Delsarte–Yudin bounds for 92 pure states on ℂP⁵ with the Gaussian core exp(−8r²)

N = 92 pure states of a system with 6 levels act as classical particles. Unit vectors x and y have the distance r = √(1 − |⟨x,y⟩|²). The energy E sums exp(−8r²) over all 4186 pairs, and E₀ is its minimum.

Bounds are rounded outwards (lower ones down, upper ones up). Gaps come from the printed bounds.

With t = |⟨x,y⟩|², a pair has f(t) = exp(8t − 8). The zonal polynomials of ℂP⁵ are P₁ = (6t − 1)/5, P₂ = (28t² − 14t + 1)/15, P₃ = (120t³ − 108t² + 24t − 1)/35, P₄ = (495t⁴ − 660t³ + 270t² − 36t + 1)/70, … By the addition theorem, each structure factor S_k = 1 + (1/46) Σ_pairs P_k(t) is a sum of squares. For h = Σ c_k P_k,
E = 4232 c₀ − 46 h(1) + Σ_pairs (f − h) + 46 Σ_(k≥1) c_k S_k,
so E₀ ≥ 4232 c₀ − 46 h(1) if h ≤ f and c₁, c₂, … ≥ 0.

Where should h touch f? The uniform moments are ⟨t^j⟩ = 1/6, 1/21, 1/56, … If S₁ to S_m vanished, a particle's 91 partners would have Σ t^j = 92⟨t^j⟩ − 1 = 43/3, 71/21, 9/14, … up to j = m. Rule m, the Gauss or Radau quadrature for these sums, puts w partners at each root t of a polynomial. As f's derivatives are nonnegative, its Hermite interpolant there is an h ≤ f. Each has c_k ≥ 0, and proves E₀ ≥ 46 Σ w f. The last column is the rule's own 1 + Σ w P_(m+1)(t), which no real configuration can make negative. All entries are calculated from the unrounded t and w.
m | polynomial | t (w) | f(t) | lower bound | S_(m+1)
1 | 273t − 43 | 0.158 (91) | 0.001183 | 4.95 | −2.1
2 | t(301t − 71) | 0 (30.23), 0.236 (60.77) | 0.0003355, 0.002214 | 6.655 | 0.53
At m = 3, 784t² − 77t − 17 has a root outside (0, 1). Rule 2 has S₄ = 1.8, S₅ = 0.50, S₆ = 1.2, S₇ = 0.97, S₈ = 1.0, and nothing negative up to k = 14, so by duality those degrees add nothing.

For an explicit h of degree 2, round the nodes to 0, 0.25, 0.25 (doubled where h is tangent). Calculated unrounded and shown to 6 decimals, f's divided differences are
order 0: 0.000335, 0.002479, 0.002479
order 1: 0.008573, 0.01983
order 2: 0.045027
h = 0.000335 + 0.008573t + 0.045027t(t − 0.25)
= 0.000335 − 0.002684t + 0.045027t²
= 0.002032 + 0.016525 P₁ + 0.024122 P₂.
Here f − h = t(t − 0.25)² f⁽³⁾(ξ)/6 ≥ 0, h(1) = 0.042679 and E₀ ≥ 6.63.

The best of 739 numerical descents has, numerically, 18 kinds of site, with t from 0 to 0.356. Its verified energy gives 6.655 ≤ E₀ ≤ 6.801. Relative to the upper bound, the gap is 27% at degree 1 and 2.1% at 2.

Of the remaining gap of 0.146, Σ (f − h) supplies 59.5% (all shares are uncertified, and from unrounded values). Here the trial's pairs are assigned to the relaxed optimum's nearest shell in t:
r | partners, relaxed | partners, trial | share of gap
0.874 | 60.8 | 60.46 | 47.6%
1.000 | 30.2 | 30.54 | 11.9%
The S_k supply 40.5%. Forbidding P_k at degree 2 adds the last column to the relative gap. A 0 means zero within the solvers' tolerance.
k | c_k | relaxed S_k | trial S_k | share of gap | loss
1 | 0.0157 | 0 | 0.017 | 8.3% | 77%
2 | 0.0221 | 0 | 0.046 | 32.2% | 25%

No slack term can exceed the gap, so a ground state has every r ≥ 0.46 (by interval bounds on the last f − h; the trial's least is 0.802) and S₁ ≤ 0.146/(46c₁) ≤ 0.21.